Quantum Max Cut on a graph with 7 vertices and 12 edges

On 7 qubits, hᵢⱼ = (1 − SWAPᵢⱼ)/2 projects on a singlet. Bound the top eigenvalue λ of Σ hᵢⱼ over the 12 edges 1–2, 1–6, 1–7, 2–3, 2–5, 3–4, 3–5, 3–7, 4–5, 4–7, 5–6, 6–7.

Bounds are rounded outwards (lower ones down, upper ones up). Percentages come from the printed bounds, and the share of λ that the matching achieves is rounded down.

Any state's score bounds λ from below. A maximum cut, {1,3,5,7} | {2,4,6}, misses 1–7, 3–5, 3–7, and scores 9/2 as a product state. Singlets on the matching 1–7, 2–5, 3–4 leave 1/4 on the other edges, and score 3 + 9/4 = 5.25.

From above, a star of d edges has Σh ≤ (d+1)/2, so the positive parts of 2⟨h⟩ − 1 form a fractional matching. Its dual, yᵢ + yⱼ ≥ 1 with y = 1/2 on every vertex, gives λ ≤ (12 + 3.5)/2 = 7.75.

Squares of Hermitian operators are nonnegative, and expand by h² = h and {hᵢⱼ, hᵢₖ} = (hᵢⱼ + hᵢₖ − hⱼₖ)/2.
  (4 − 3h₁₂ − 2h₂₃ − h₂₅)² = 16 − 10.5h₁₂ − 8h₂₃ − 4.5h₂₅ − 3h₁₃ − 1.5h₁₅ − h₃₅, weight 7
  (6 − h₂₅ − 2h₃₅ − 3(h₄₅ + h₅₆))² = 36 − 7h₂₅ − 13h₃₅ − 18(h₄₅ + h₅₆) − h₂₃ − 1.5(h₂₄ + h₂₆) − 3(h₃₄ + h₃₆) − 4.5h₄₆, weight 4
  (3 − 2(h₁₆ + h₁₇ + h₆₇))² = 9 − 6(h₁₆ + h₁₇ + h₆₇), weight 12
  (3 − 2(h₂₃ + h₂₅ + h₃₅))² = 9 − 6(h₂₃ + h₂₅ + h₃₅), weight 2
  (3 − 2(h₃₄ + h₃₇ + h₄₇))² = 9 − 6(h₃₄ + h₃₇ + h₄₇), weight 12
The weighted sum is ≥ 0, with constant 7×16 + 4×36 + 12×9 + 2×9 + 12×9 = 490. Dropping non-edges, each coefficient of −h should reach 72:
  1–2: 7×10.5 = 73.5
  1–6: 12×6 = 72
  1–7: 12×6 = 72
  2–3: 7×8 + 4×1 + 2×6 = 72
  2–5: 7×4.5 + 4×7 + 2×6 = 71.5, short by 0.5
  3–4: 4×3 + 12×6 = 84
  3–5: 7×1 + 4×13 + 2×6 = 71, short by 1
  3–7: 12×6 = 72
  4–5: 4×18 = 72
  4–7: 12×6 = 72
  5–6: 4×18 = 72
  6–7: 12×6 = 72
Since h ≤ 1, λ ≤ (490 + 1.5)/72 < 6.8264.

Diagonalization certifies 6.29839 ≤ λ ≤ 6.29840. Measured from the lower end, the stars are 23% off and these squares 8.4%. At level k of a hierarchy, a semidefinite program finds the best sum of squares of degree-k polynomials in Paulis or swaps:
  Pauli level 1 (21 moments): λ ≤ 8.4819, 35% off
  swap level 1 (126 moments): λ ≤ 6.4380, 2.2% off
  Pauli level 2 (126 moments): λ ≤ 6.3849, 1.4% off
  swap level 2 (231 moments, 1 s): λ ≤ 6.29840, <0.001% off

Uncertified ⟨h⟩ at swap level 1 (in brackets, the top eigenstate): 0.77 (0.83) on 1–2, 0.47 (0.38) on 1–6, 0.45 (0.49) on 1–7, 0.63 (0.52) on 2–3, 0.41 (0.41) on 2–5, 0.31 (0.12) on 3–4, 0.32 (0.41) on 3–5, 0.64 (0.75) on 3–7, 0.68 (0.68) on 4–5, 0.52 (0.51) on 4–7, 0.72 (0.72) on 5–6, 0.50 (0.48) on 6–7. The relaxation puts 7.702 on the 21 pairs within {1…7}, where a total spin ≥ 1/2 allows (7 − 1)(7 + 3)/8 = 7.5. That constraint alone gives 6.3526, closing 61% of the gap.

Total spin 7/2 scores 0. For each lower total spin S, the top eigenvalue, and its bound from swap level 1 with ⟨hS²⟩ = S(S+1)⟨h⟩ imposed:
  S = 5/2, irrep [6,1], dimension 7 − 1 = 6: x/2 ≈ 2.966, where x⁴ − 16x³ + 92x² − 224x + 193 = 0; bound 2.966
  S = 3/2, irrep [5,2], dimension 21 − 7 = 14: 5.114; bound 5.160
  S = 1/2, irrep [4,3], dimension 35 − 21 = 14: 6.298; bound 6.345
Only S = 1/2 has a bound reaching λ.

By the printed squares alone, the matching achieves 5.25/6.8264 ≥ 76.9% of λ.